Replacing the long-range repulsion in an acyclic C₁₂H₁₄ non-Kekulé diradical by a short-range lower bound

The molecule is C₁₂H₁₄, with the SMILES [CH2]C(=C)C=CC=C(C=C)C([CH2])=C. Its 12 carbons, numbered in that order, have one π orbital each, and the 11 bonds are 1–2–3, 4–5–6–7–8–9, 10–11, 2–4, 7–10 and 10–12. The Hamiltonian is H = −t Σ hᵢⱼ + U Σ nᵢ↑nᵢ↓ + Σ Vᵢⱼ(nᵢ − 1)(nⱼ − 1), where hᵢⱼ = Σσ (c†ᵢσ cⱼσ + h.c.) hops along a bond. Here t = 2.4 eV and U = 11.26 eV. The geometry is idealized as flat, with bonds of 1.4 Å and 120° angles; 1–2–4–5, 2–4–5–6, 4–5–6–7, 5–6–7–10, 6–7–8–9 and 6–7–10–11 are trans. The last sum has each pair of atoms once. At r Å apart, Vᵢⱼ is Ohno's form U/√(1 + (Ur/14.4)²) rounded to 0.01 eV, which at the shortest distances gives 7.59 eV at 1.40 Å, 5.25 eV at 2.425 Å and 4.68 eV at 2.80 Å.

E₀ is the lowest energy of this finite Pariser–Parr–Pople model with 12 π electrons. How much of the repulsion can a short-range model keep, while staying below it as an operator?

Bounds are rounded outwards (lower ones down, upper ones up), and the uniform repulsion W is rounded down. Errors come from the printed numbers.

Up to one-body terms the repulsion is ½Σᵢⱼ Vᵢⱼnᵢnⱼ, with Vᵢᵢ = U. Some of its rows are:
atom 1: 11.26, 7.59, 5.25, 5.25, 3.67, 2.87, 2.31, 2.20, 1.82, 1.95, 1.67, 1.92
atom 2: 7.59, 11.26, 7.59, 7.59, 5.25, 3.67, 2.87, 2.77, 2.20, 2.31, 1.95, 2.20
atom 3: 5.25, 7.59, 11.26, 5.25, 4.68, 3.28, 2.77, 2.87, 2.31, 2.20, 1.92, 2.02
atom 4: 5.25, 7.59, 5.25, 11.26, 7.59, 5.25, 3.67, 3.28, 2.51, 2.87, 2.31, 2.77
atom 5: 3.67, 5.25, 4.68, 7.59, 11.26, 7.59, 5.25, 4.68, 3.28, 3.67, 2.87, 3.28
atom 6: 2.87, 3.67, 3.28, 5.25, 7.59, 11.26, 7.59, 5.25, 3.67, 5.25, 3.67, 4.68

Put xᵢ = nᵢ − 1, so that Σxᵢ = 0; all eigenvalues below are on such neutral vectors. If V − W is positive semidefinite on them, dropping ½x·(V − W)x can only lower the energy. This is Onsager's argument, and it leaves the repulsion W and a one-body potential. The simpler model's ground state, tried in the full H, also gives an upper bound. A uniform on-site W can be as large as V's least eigenvalue, 1.806 eV, whose charge pattern is (0.02, −0.07, 0.04, 0.10, −0.22, 0.36, −0.62, 0.34, −0.11, 0.49, −0.14, −0.19). With W = 1.8 eV, the dropped term's mean in H's numerical ground state is spread over V's eigenvectors as follows.

eigenvalue v | ⟨x²⟩ along it | ½(v − 1.8)⟨x²⟩
1.806 | 0.6638 | 0.002
2.142 | 0.6138 | 0.105
2.662 | 0.5544 | 0.239
3.091 | 0.5394 | 0.348
4.177 | 0.4618 | 0.549
5.284 | 0.2491 | 0.434
5.989 | 0.2462 | 0.516
6.378 | 0.2299 | 0.526
10.759 | 0.0905 | 0.405
11.526 | 0.1040 | 0.506
23.557 | 0.0390 | 0.424

A small semidefinite program then chooses, for each of three ranges, a W that is positive semidefinite on neutral vectors and makes that mean nearly least, and V − W ⪰ 0 is checked exactly after rounding. The longest-ranged W is not shown. The table has each entry where some W isn't 0.

atom or pair | V | W on-site | W up to one bond
1 | 11.26 | 6.01 | 4.82
2 | 11.26 | 0.39 | 4.79
3 | 11.26 | 5.08 | 6.03
4 | 11.26 | 3.53 | 4.13
5 | 11.26 | 0.44 | 3.01
6 | 11.26 | 3.03 | 4.38
7 | 11.26 | 0.86 | 4.01
8 | 11.26 | 2.10 | 4.25
9 | 11.26 | 3.65 | 5.40
10 | 11.26 | 1.11 | 4.67
11 | 11.26 | 4.24 | 4.38
12 | 11.26 | 3.99 | 5.42
1–2 | 7.59 | 0 | 1.57
2–3 | 7.59 | 0 | 1.88
2–4 | 7.59 | 0 | 1.51
4–5 | 7.59 | 0 | 0.76
5–6 | 7.59 | 0 | 1.11
6–7 | 7.59 | 0 | 1.29
7–8 | 7.59 | 0 | 1.06
7–10 | 7.59 | 0 | 1.29
8–9 | 7.59 | 0 | 1.66
10–11 | 7.59 | 0 | 1.78
10–12 | 7.59 | 0 | 1.69

Each interacting model's energy is certified by Barta's inequality in Lieb's cone of spin-reflection-positive states, in about 13 s. The best determinant found, which breaks spin symmetry with |n↑ − n↓| up to 0.72, gives −21.480 eV, which is 1.350 eV above the last row's upper bound. Errors are measured from that bound, as shares of this correlation energy.

W | largest eigenvalue of V − W | dropped term's mean in H's state | Σ⟨nᵢ↑nᵢ↓⟩ in the simpler model | E₀ ≥ | E₀ ≤ | lower bound's error
none (Hartree) | 23.56 | 7.467 | degenerate | −32.320 | – | 703%
uniform on-site | 21.76 | 4.054 | 2.37 | −27.712 | −21.717 | 362%
on-site | 20.75 | 2.745 | 2.16 | −26.069 | −22.160 | 240%
up to one bond | 16.15 | 1.411 | 2.06 | −24.416 | −22.606 | 117%
up to two bonds | 9.34 | 0.814 | 1.99 | −23.707 | −22.756 | 65%
all of V | 0.00 | 0.000 | 1.90 | −22.831 | −22.830 | –

Cutting V off in the fluctuations x, while keeping the one-body potential, isn't safe. Taking U alone or U and the bonds' Vᵢⱼ as W leaves least eigenvalues of −9.45 and −10.40 eV in V − W, and gives energies of about −13.197 and −25.997 eV, the first of which is above E₀.